Delsarte–Yudin and Cohn–Woo three-point bounds for 18 axes on ℝP⁵ with the Yukawa repulsion exp(−1.5r)/r

N = 18 undirected axes in ℝ⁶ act as classical particles. Two at an angle θ have the distance r = sin θ. The energy E sums exp(−1.5r)/r over all 153 pairs, and E₀ is its minimum.

Bounds are rounded outwards (lower ones down, upper ones up). The percentages that pairs and triples leave or close come from the printed bounds.

Write exp(−1.5r)/r as f(t), with t = cos²θ. The zonal polynomials of ℝP⁵ are P₁ = (6t − 1)/5, P₂ = (80t² − 48t + 3)/35, P₃ = (112t³ − 120t² + 30t − 1)/21, P₄ = (2304t⁴ − 3584t³ + 1680t² − 240t + 5)/165, … By the addition theorem, each structure factor S_k = 1 + (1/9) Σ_pairs P_k(t) is a sum of squares. For h = Σ c_k P_k,
E = 162 c₀ − 9 h(1) + Σ_pairs (f − h) + 9 Σ_(k≥1) c_k S_k,
so E₀ ≥ 162 c₀ − 9 h(1) if h ≤ f and c₁, c₂, … ≥ 0.

Where should h touch f? The uniform moments are ⟨t^j⟩ = 1/6, 1/16, … If S₁ to S_m vanished, a particle's 17 partners would have Σ t^j = 18⟨t^j⟩ − 1 = 2, 1/8, … up to j = m. Rule m, the Gauss or Radau quadrature for these sums, puts w partners at each root t of a polynomial. As f's derivatives are nonnegative, its Hermite interpolant there is an h ≤ f. Each has c_k ≥ 0, and proves E₀ ≥ 9 Σ w f. The last column is the rule's own 1 + Σ w P_(m+1)(t), which no real configuration can make negative. All entries are calculated from the unrounded t and w.
m | polynomial | t (w) | f(t) | lower bound | S_(m+1)
1 | 17t − 2 | 2/17 (17) | 0.2602 | 39.8058 | 0.25
At m = 2 the rule needs w = −15 at t = 0. Rule 1 has S₃ = 1.9, S₄ = 0.45, S₅ = 1.2, S₆ = 1.0, S₇ = 0.83, and nothing negative up to k = 12, so by duality those degrees add nothing.

The tangent at t = 0.12 is, to 6 decimals,
h = 0.261007 + 0.356975(t − 0.12)
= 0.21817 + 0.356975t
= 0.277666 + 0.297479 P₁.
Here f − h = (t − 0.12)² f⁽²⁾(ξ)/2 ≥ 0, h(1) = 0.575145 and E₀ ≥ 39.805.

Rule 1 needs equiangular axes with Σ_z (x·z)(z·y) = 3 x·y. Among the 16 triangles on a pair, positive minus negative products of cosines would number 1/√t = 2.9155, so 9.458 would be positive, which isn't an integer. About one particle, each of its partners would see others at azimuthal cosines 0.255 (×9.458), −0.522 (×6.542), so (from the unrounded values) their structure factors on S⁴ would start 0, 0, 0.4, 0.18, 2.27, 1.65, −0.06, first negative at k = 7.

For three distinct particles x, y, z let u = x·y, v = x·z, p = y·z − uv and q = (1 − u²)(1 − v²). The zonal polynomials of the azimuths about x become Q₀ = 1, Q₁ = p, Q₂ = (5p² − q)/4, Q₃ = (7p³ − 3pq)/4, Q₄ = (21p⁴ − 14p²q + q²)/8, Q₅ = (33p⁵ − 30p³q + 5pq²)/8, … Averaged over triples, for i, j of the parity of k, M_k[i, j] = 16⟨u^i v^j Q_k⟩ + ⟨u^(i+j) (1 − u²)^k⟩ is positive semidefinite, by the same addition theorem, and the Gram determinant requires q ≥ p². A semidefinite program adds this up to total degree D, and interval arithmetic verifies its bound.
D | moments | nearest shells t (w) with w > 0.06, uncertified | lower bound | seconds
8 | 14 | 0.12 (17) | no gain | 0.2
12 | 33 | 0.12 (17) | no gain | 0.3
16 | 63 | 0.0008 (0.3), 0.12 (16.7) | 39.8202 | 0.9
20 | 107 | 0.01 (0.4), 0.12 (16.1), 0.14 (0.5) | 39.8203 | 3.4

The best of 1000 numerical descents has, numerically, 2 kinds of site (16 + 2). Its pairs lie at t = 0 (×1), 0.076 (×48), 0.131 (×64), 0.138 (×32), 0.200 (×8), where f = 0.2231, 0.2462, 0.2649, 0.2676, 0.2922 (at the unrounded t). Its verified energy gives 39.8203 ≤ E₀ ≤ 39.8971. Random positions average 47.155, so the correlation energy (the amount that the upper bound saves) is 7.258. Pairs alone leave 1.3% of the correlation energy. Triples close 0% of that at D = 8, 0% at D = 12, 15.8% at D = 16 and 15.9% at D = 20, leaving 1.1%.

At D = 16 the gain over pairs (uncertified) falls to 52% without M₁ and 42% without M₂. It stays above 95% without any one of q ≥ p², M₀, M₃, M₄ and M₅. These tests don't cover the other constraints. At D = 20, S₁ to S₃ are 0, 0.26, 1.8 in the relaxed optimum (where 0 means under 10⁻⁴) and 0.0090, 0.29, 1.8 in the trial. On the trial, the certificate's slack comes from M₁ (35%), M₇ (25%), M₂ (22%), penalized triangles (12%) and smaller terms (6%). No pair's slack can exceed the gap, so interval bounds on it show that a ground state has every r ≥ 0.23.